At which order in the interaction does each density-matrix bound fail? HNCHOH, (6e, 5o)

The model geometry is planar Cs, with these bond lengths in Å: C–N 1.25; C–O 1.33; N–H1 1.01; C–H2 1.10; O–H3 0.97. Angles: O–C–N 121°, H2–C–N 128°, H1–N–C 116°, H3–O–C 108°. Dihedrals: O–C–N–H1 180°, H3–O–C–N 0°. H is the Coulomb Hamiltonian of 6 electrons in the 5 active orbitals of a ¹A′ CASSCF/cc-pVDZ solution, with 9 inner orbitals (9 a′) kept full. The orbitals listed are the canonical Hartree–Fock orbitals of this H. This finite model is defined by its integrals in double precision, and its lower bounds say nothing about the continuum.

Orbitals (Cs labels; main atomic weights):
1 (a′): σ(O–H3); O 2p 63%, H3 1s 29%
2 (a″): π(C–O); O 2p 67%, C 2p 25%
3 (a″): mixed π; N 2p 54%, O 2p 27%
4 (a″): π*(C–N); C 2p 56%, N 2p 37%
5 (a′): σ*(O–H3); H3 1s 61%, O 2p 22%

The determinant Φ with occupations |22200⟩ lies at −168.9269 hartree. E is H's lowest singlet eigenvalue, in millihartree (mEh) from there, and −E will be called the correlation energy. Now let F be Φ's Fock operator and H(λ) = F + λ(H − F), with integrals again in double precision. E(λ) is its lowest singlet eigenvalue minus ⟨Φ|H(λ)|Φ⟩. How do the lower bounds on E(λ)/λ² depend on λ?

Energy bounds are rounded outwards (lower ones down, upper ones up). The gaps and percentages that follow come from the printed numbers, and are rounded up where marked ≤.

⟨H⟩ is linear in the one- and two-electron density matrices (the moments), so its minimum under conditions that every state obeys is a lower bound, here certified in interval arithmetic. The minimizing moments are called the optimum. With annihilators a, occupations n = a†a and their total N, ⟨B†B⟩ ≥ 0 for any linear combination B of monomials aa (D), a†a† (Q) or a†a (G). For aaa (T1) or a†aa (T2), the three-electron terms cancel in ⟨B†B + BB†⟩ ≥ 0. The moments are spin-invariant, and obey the sum rules ⟨X(N − 6)⟩ = ⟨XS_z⟩ = 0 for X = 1 or a†a.

The orbital energies are −810, −596, −407, 294, 763 mEh. As λ → 0, E/λ² tends to the MP2 energy. In it, moving electrons i,j → a,b gives −c(x² + y² − xy)/Δ, with the repulsion integrals x = (i,a|j,b) and y = (i,b|j,a), the rise Δ in orbital energies, and c = 1, 2 or 4 orderings of the indices. The largest terms are:
1,1 → 5,5: (1,5|1,5) = 210, so −210²/3146 = −14.0
3,3 → 4,4: (3,4|3,4) = 130, so −130²/1402 = −12.1
1,3 → 4,5: (1,4|3,5) = −4 and (1,5|3,4) = −40, so −4×(4² + 40² − 4×40)/2274 = −2.6
2,2 → 4,4: (2,4|2,4) = 64, so −64²/1780 = −2.3
2,3 → 4,4: (2,4|3,4) = 40, so −2×40²/1591 = −2.0
1,2 → 4,5: (1,4|2,5) = 6 and (1,5|2,4) = 32, so −4×(6² + 32² − 6×32)/2463 = −1.4
From unrounded integrals, all terms add up to −34.39 (uncertified).

Bounds on E/λ², from above by the numerically exact full-CI state Ψ, with each gap as a share of that correlation energy. Pauli caps each spin orbital at one electron, and – was not solved.
λ | weight of Φ | upper | D+Pauli | DQ | DG | DQG | DQG+T1 | DQG+T1+T2
1/32 | 0.99998 | −34.7561 | −27483 (78974%) | −70.0 (101%) | −36.459 (4.9%) | −35.074 (0.91%) | −34.7569 (0.0023%) | –
1/16 | 0.99993 | −35.1302 | −14058 (39917%) | −70.5 (101%) | −36.871 (5.0%) | −35.449 (0.91%) | −35.1314 (0.0034%) | –
1/8 | 0.9997 | −35.9065 | −7334 (20325%) | −71.4 (99%) | −37.731 (5.1%) | −36.226 (0.89%) | −35.9093 (0.0078%) | −35.9066 (≤ 0.00028%)
1/4 | 0.9987 | −37.5809 | −3973 (10472%) | −73.3 (95%) | −39.61 (5.4%) | −37.908 (0.87%) | −37.5901 (0.024%) | −37.5810 (≤ 0.00027%)
1/2 | 0.9935 | −41.5082 | −2350 (5562%) | −78.1 (88%) | −44.11 (6.3%) | −41.879 (0.89%) | −41.5459 (0.091%) | −41.5088 (0.0014%)
1 | 0.957 | −52.7513 | −1669 (3064%) | −94.9 (80%) | −57.94 (9.8%) | −53.503 (1.4%) | −52.959 (0.39%) | −52.7624 (0.021%)
2 | 0.507 | −102.151 | −1191 (1066%) | −310 (203%) | −135.7 (33%) | −107.64 (5.4%) | −104.60 (2.4%) | −102.553 (0.39%)
−1/2 | 0.9968 | −29.5600 | −2804 (9386%) | −64.3 (118%) | −30.914 (4.6%) | −29.927 (1.2%) | −29.5926 (0.11%) | −29.5602 (≤ 0.00068%)
−1 | 0.990 | −26.1314 | −1810 (6827%) | −61.5 (135%) | −27.383 (4.8%) | −26.597 (1.8%) | −26.2280 (0.37%) | −26.1326 (0.0046%)
seconds at λ = 1 | – | – | 0.03 | 0.05 | 0.07 | 0.09 | 0.2 | 0.4

If a gap in E goes as λᵖ, then doubling λ multiplies the gap in E/λ² by 2ᵖ⁻².
conditions | λ | p
D+Pauli | 1/32 to 1/16 | 2 + log₂(14022.8698/27448.2439) = 1.0
DQ | 1/32 to 1/16 | 2 + log₂(35.3698/35.2439) = 2.0
DG | 1/32 to 1/16 | 2 + log₂(1.7408/1.7029) = 2.0
DQG | 1/32 to 1/16 | 2 + log₂(0.3188/0.3179) = 2.0
DQG+T1 | 1/8 to 1/4 | 2 + log₂(0.0092/0.0028) = 3.7
To judge by these couplings: D+Pauli fails already at first order; DQ, DG and DQG get the second-order (MP2) term wrong; DQG+T1 has an error that falls much faster than λ²; DQG+T1+T2 is too tight to measure.

An eigenvalue is the least value of a condition's mean square over B with coefficients of norm 1. These are uncertified, like the moments below (– if above −10⁻⁵).
λ | 1/8 | 1/4 | 1/2 | 1 | 2 | −1/2 | −1
G at the DQ optimum | −0.0015 | −0.0066 | −0.030 | −0.16 | −1.0 | −0.018 | −0.056
T1 at the DQG optimum | – | −0.00002 | −0.00012 | −0.00093 | −0.032 | −0.00012 | −0.00048
T2 at the DQG optimum | – | −0.00004 | −0.00017 | −0.0013 | −0.046 | −0.00020 | −0.00078

At λ = 1/4, the DQ optimum violates G, for example on orbitals 1 [σ(O–H3)], 3 [mixed π], 4 [π*(C–N)] and 5 [σ*(O–H3)]. Take B₁ = a†₄↑a₃↑, B₂ = a†₃↓a₄↓ and B₃ = a†₁↑a₅↑.
rounded mean of | Ψ | DQ
B₁†B₁ = n₃↑(1−n₄↑) = n₃↑ − n₃↑n₄↑ | 0.9991 | 0.9986
B₂†B₂ = (1−n₃↓)n₄↓ = n₄↓ − n₃↓n₄↓ | 0.0008 | 0.0011
B₃†B₃ = (1−n₁↑)n₅↑ = n₅↑ − n₁↑n₅↑ | 0.0004 | 0.0009
B₁†B₂ = a†₃↑a₄↑a†₃↓a₄↓ = a†₃↑a†₃↓a₄↓a₄↑ | −0.0257 | −0.0374
B₁†B₃ = a†₃↑a₄↑a†₁↑a₅↑ = −a†₁↑a†₃↑a₅↑a₄↑ | 0.0039 | 0.0289
B₂†B₃ = a†₄↓a₃↓a†₁↑a₅↑ = −a†₁↑a†₄↓a₅↑a₃↓ | −0.0002 | 0.0000
For B = B₁ + 12B₂ − 10B₃, the last column gives ⟨B†B⟩ = 0.9986 + 144×0.0011 + 100×0.0009 − 24×0.0374 − 20×0.0289 − 240×0.0000 = −0.2286, against 0.5075 in Ψ.

At λ = 1/4, the DQG optimum violates T2, for example on orbitals 1 [σ(O–H3)], 4 [π*(C–N)] and 5 [σ*(O–H3)]. Take B₁ = a†₄↓a₅↑a₁↓ and B₂ = a†₄↑a₅↑a₁↑ (braces are anticommutators).
rounded mean of | Ψ | DQG
{B₁†, B₁} = n₁↓(1−n₄↓)n₅↑ + (1−n₁↓)n₄↓(1−n₅↑) = n₄↓ − n₁↓n₄↓ + n₁↓n₅↑ − n₄↓n₅↑ | 0.000052 | 0.000032
{B₂†, B₂} = n₁↑(1−n₄↑)n₅↑ + (1−n₁↑)n₄↑(1−n₅↑) | 0.000008 | 0.000000
{B₁†, B₂} = −[n₅↑ + (1−n₅↑)]a†₁↓a†₄↑a₄↓a₁↑ = −a†₁↓a†₄↑a₄↓a₁↑ | −0.000008 | −0.000015
In the last column B₂ has a mean square of about zero, which by Cauchy–Schwarz leaves no room for such a cross term. For B = B₁ + 2B₂, ⟨B†B + BB†⟩ = 0.000032 + 4×0.000000 − 4×0.000015 = −0.000028, against 0.000052 in Ψ.

At λ = 2, the DQ optimum violates G, for example on orbitals 1 [σ(O–H3)] and 4 [π*(C–N)]. For B = a†₁↑a₄↓, B†B = (1−n₁↑)n₄↓ = n₄↓ − n₁↑n₄↓ has the mean 0.048 in Ψ, but −0.382 in that optimum.

At λ = 2, the DQG optimum violates T1, for example on orbitals 1 [σ(O–H3)] and 5 [σ*(O–H3)]. For B = a₅↓a₅↑a₁↑, {B†, B} = n₁↑n₅↑n₅↓ + (1−n₁↑)(1−n₅↑)(1−n₅↓) = 1 − n₁↑ − n₅↑ − n₅↓ + n₁↑n₅↑ + n₁↑n₅↓ + n₅↑n₅↓ has the mean 0.001 in Ψ, but −0.023 in that optimum.

At λ = −1, the DG optimum violates Q, for example on orbitals 2 [π(C–O)], 3 [mixed π] and 4 [π*(C–N)]. Take B₁ = a†₄↑a†₄↓, B₂ = a†₃↑a†₃↓ and B₃ = a†₂↑a†₂↓.
rounded mean of | Ψ | DG
B₁†B₁ = (1−n₄↑)(1−n₄↓) = 1 − n₄↑ − n₄↓ + n₄↑n₄↓ | 0.9926 | 0.9927
B₂†B₂ = (1−n₃↑)(1−n₃↓) = 1 − n₃↑ − n₃↓ + n₃↑n₃↓ | 0.0045 | 0.0047
B₃†B₃ = (1−n₂↑)(1−n₂↓) = 1 − n₂↑ − n₂↓ + n₂↑n₂↓ | 0.0011 | 0.0014
B₁†B₂ = a₄↓a₄↑a†₃↑a†₃↓ = a†₃↑a†₃↓a₄↓a₄↑ | 0.0671 | 0.0681
B₁†B₃ = a₄↓a₄↑a†₂↑a†₂↓ = a†₂↑a†₂↓a₄↓a₄↑ | 0.0333 | 0.0402
B₂†B₃ = a₃↓a₃↑a†₂↑a†₂↓ = a†₂↑a†₂↓a₃↓a₃↑ | 0.0023 | 0.0014
For B = B₁ − 7B₂ − 8B₃, the last column gives ⟨B†B⟩ = 0.9927 + 49×0.0047 + 64×0.0014 − 14×0.0681 − 16×0.0402 + 112×0.0014 = −0.1272, against 0.0689 in Ψ.

The DQ gap is 8.1 times the DG gap with repulsion (λ = 1), and 28 times it with attraction (λ = −1).